Where the heavier nuclei go in LiH₄⁶⁺ as a piece of the body-centred cubic lattice

Sites 1–5 are fixed at (0,1,1), (1,0,0), (1,0,2), (2,1,1) and (3,2,2), in units of 0.9/√3. Arrangement I has Li on 1; II has Li on 2; III has Li on 3; IV has Li on 4; V has Li on 5. The other sites hold protons. An electron in ℝ³ has H = −½Δ − Σ Zᵢ/rᵢ in atomic units, Zᵢ being the 5 charges and rᵢ its distances to them. How do I, II, III, IV and V rank by the ground energy E, and by E + U with the nuclear repulsion U?

Bounds are rounded outwards (lower ones down, upper ones up). Differences and the percentage come from the printed bounds.

First, each one's point group, its repulsion, and the upper bound from an atomic orbital exp(−Zᵢrᵢ) on the best site:
I (C₁): U = 9/0.9 + 4/√1.08 + 1/√2.16 + 3/√2.97 + 1/1.8 is in [16.82574, 16.82575]. Site 1 feels the potential 2/0.9 + 1/1.04 + 1/1.72 ≈ 3.77, and gives E ≤ −8.21.
II (C₁): U = 9/0.9 + 4/√1.08 + 1/√2.16 + 1/√2.97 + 3/1.8 is in [16.77634, 16.77635]. Site 2 feels the potential 2/0.9 + 1/1.04 + 1/1.8 ≈ 3.74, and gives E ≤ −8.19.
III (C₁): U = 9/0.9 + 4/√1.08 + 3/√2.16 + 1/√2.97 + 1/1.8 is in [17.02605, 17.02606]. Site 3 feels the potential 2/0.9 + 1/1.04 + 1/1.47 ≈ 3.86, and gives E ≤ −8.31.
IV (C₁): U = 11/0.9 + 4/√1.08 + 1/√2.16 + 1/√2.97 + 1/1.8 is in [17.88745, 17.88746]. Site 4 feels the potential 3/0.9 + 1/1.04 ≈ 4.29, and gives E ≤ −8.73.
V (C₁): U = 7/0.9 + 2/√1.08 + 3/√2.16 + 3/√2.97 + 3/1.8 is in [15.15096, 15.15097]. Site 5 feels the potential 1/0.9 + 1/1.47 + 1/1.72 + 1/1.8 ≈ 2.93, and gives E ≤ −7.40.

By Lieb's monotonicity theorem, E can't fall if none of the 10 distances shrinks. No matching of equal nuclei does that for any two of I, II, III, IV and V.

Write E = −k²/2. Relative to −½Δ + k²/2, each k/rᵢ has the eigenvalue 1/n on the nth shell of Sturmians (hydrogen orbitals with exponent k) about its site. Raising these to 1/(N+1) past shell N can only strengthen the attraction, and dropping them only weaken it, so finite matrices enclose E (Birman–Schwinger). The table has these enclosures, and how many of the 10 pairs they order.
N | I | II | III | IV | V | by E | by E+U | time
2 | [−9.74, −6.60] | [−9.74, −6.59] | [−9.74, −6.64] | [−9.84, −6.87] | [−9.53, −5.65] | 0 | 0 | 60 ms
4 | [−8.69, −7.99] | [−8.68, −7.96] | [−8.74, −8.14] | [−9.02, −8.56] | [−8.00, −7.03] | 2 | 5 | 0.1 s
6 | [−8.53, −8.28] | [−8.51, −8.26] | [−8.61, −8.39] | [−8.91, −8.74] | [−7.74, −7.38] | 7 | 7 | 0.4 s
9 | [−8.466, −8.382] | [−8.450, −8.362] | [−8.553, −8.478] | [−8.868, −8.808] | [−7.65, −7.51] | 9 | 9 | 5.7 s

N = 9 leaves open I/II in E, and I/II in E + U. The ground state is invariant under its point group, and the same shells give a floor ρ under the second invariant level. So an invariant Gaussian trial function with variance σ² has Temple's E ≥ ⟨H⟩ − σ²/(ρ − ⟨H⟩).
I: 565 functions (10 s) give E ≤ ⟨H⟩ ≤ −8.433917 and σ² ≤ 0.000432; with ρ = −5.36, E(I) ≥ −8.433917 − 0.000432/3.073917 ≥ −8.43406.
II: 565 functions (10 s) give E ≤ ⟨H⟩ ≤ −8.416531 and σ² ≤ 0.000431; with ρ = −5.35, E(II) ≥ −8.416531 − 0.000431/3.066531 ≥ −8.41668.

With the best bounds above, the differences in E are III − IV in [0.25, 0.39], I − III in [0.043, 0.120], II − I in [0.01723, 0.01753] and V − II in [0.76, 0.91]. So IV < III < I < II < V. The widest enclosure is 12% of the least difference between IV and V, 1.158. The differences in E + U are II − V in [0.71, 0.86], I − II in [0.03186, 0.03218], III − I in [0.081, 0.157] and IV − III in [0.47, 0.61]. So V < II < I < III < IV.